Euler–Rayleigh sums for a finite-range well in five dimensions

(a) A particle in five dimensions has H = p² − λv, with ħ = 1, v = r⁴ for r < 1 and v = 0 beyond. Enclose the coupling λ₁ above which it has a negative level. Also bound the next such coupling λ₂ with the same symmetry.
(b) Enclose the coupling λ₁ above which it has a negative level with angular momentum ℓ = 3. The rest is as in (a).

Bounds are rounded outwards (lower ones down, upper ones up). Gaps and percentages come from the rounded numbers as printed.

(a) The lowest state f is radial. Here ∇²f = f″ + 4f′/r, with weight r⁴. At zero energy f ∝ 1/r³ outside, so f′(1) = −3f(1). The regular solution of −∇²f = λvf is Σ(−λ)ᵏfₖ, with f₀ = 1, and each rⁿ in vfₖ puts rⁿ⁺²/((n + 2)(n + 5)) into fₖ₊₁. With cₖ = fₖ(1) + fₖ′(1)/3, Σ(−λ)ᵏcₖ is entire of order ½ and equals Π(1 − λ/λⱼ). Newton's identities give sₖ = Σλⱼ⁻ᵏ, and sₖ^(−1/k) < λ₁ < sₖ₋₁/sₖ.

Order 1:
  f₁ = r⁶/54
  c₁ = 1/18
  s₁ = c₁ = 1/18
so λ₁ ≥ 18.

Order 2:
  f₂ = r¹²/9720
  c₂ = 1/1944
  s₂ = c₁s₁ − 2c₂ = 1/324 − 1/972 = 1/486
so λ₁ ≥ 22.04 and λ₁ ≤ 27.

Order 3:
  f₃ = r¹⁸/3674160
  c₃ = 1/524880
  s₃ = c₁s₂ − c₂s₁ + 3c₃ = 1/8748 − 1/34992 + 1/174960 = 1/10935
so λ₁ ≥ 22.195 and λ₁ ≤ 22.5.

Order 4:
  f₄ = r²⁴/2380855680
  c₄ = 1/264539520
  s₄ = c₁s₃ − c₂s₂ + c₃s₁ − 4c₄ = 1/196830 − 1/944784 + 1/9447840 − 1/66134880 = 17/4133430
so λ₁ ≥ 22.20574 and λ₁ ≤ 22.2353.

So 22.20574 ≤ λ₁ ≤ 22.23530, a gap of 0.13% of λ₁ itself. Numerically (uncertified) λ₁ ≈ 22.206610. On the same scale the lower bounds 18.00000, 22.04000, 22.19500 and 22.20574 miss it by 19%, 0.75%, 0.052% and 0.0039%, and the upper bounds 27.00000, 22.50000 and 22.23530 by 22%, 1.3% and 0.13%.

Removing the first term from s₂, which works best, gives λ₂ ≥ (1/486 − 1/22.2353²)^(−1/2) ≥ 169, against about 199.9 (uncertified).

(b) Writing ψ = r³Yf(r), with Y a spherical harmonic, makes f a radial function in 11 dimensions, with ∇²f = f″ + 10f′/r and weight r¹⁰. At zero energy f ∝ 1/r⁹ outside, so f′(1) = −9f(1). The regular solution of −∇²f = λvf is Σ(−λ)ᵏfₖ, with f₀ = 1, and each rⁿ in vfₖ puts rⁿ⁺²/((n + 2)(n + 11)) into fₖ₊₁. With cₖ = fₖ(1) + fₖ′(1)/9, Σ(−λ)ᵏcₖ is entire of order ½ and equals Π(1 − λ/λⱼ).

Order 1:
  f₁ = r⁶/90
  c₁ = 1/54
  s₁ = c₁ = 1/54
so λ₁ ≥ 54.

Order 2:
  f₂ = r¹²/22680
  c₂ = 1/9720
  s₂ = c₁s₁ − 2c₂ = 1/2916 − 1/4860 = 1/7290
so λ₁ ≥ 85.3 and λ₁ ≤ 135.

Order 3:
  f₃ = r¹⁸/11022480
  c₃ = 1/3674160
  s₃ = c₁s₂ − c₂s₁ + 3c₃ = 1/393660 − 1/524880 + 1/1224720 = 1/688905
so λ₁ ≥ 88.31 and λ₁ ≤ 94.5.

Order 4:
  f₄ = r²⁴/8729804160
  c₄ = 1/2380855680
  s₄ = c₁s₃ − c₂s₂ + c₃s₁ − 4c₄ = 1/37200870 − 1/70858800 + 1/198404640 − 1/595213920 = 1/62001450
so λ₁ ≥ 88.736 and λ₁ ≤ 90.

So 88.736 ≤ λ₁ ≤ 90.000, a gap of 1.4% of λ₁ itself. Numerically (uncertified) λ₁ ≈ 88.8264. On the same scale the lower bounds 54.000, 85.300, 88.310 and 88.736 miss it by 39%, 4.0%, 0.58% and 0.10%, and the upper bounds 135.000, 94.500 and 90.000 by 52%, 6.4% and 1.3%.

Removing the first term from s₂, which works best, gives λ₂ ≥ (1/7290 − 1/90²)^(−1/2) ≥ 270, against about 355.3 (uncertified).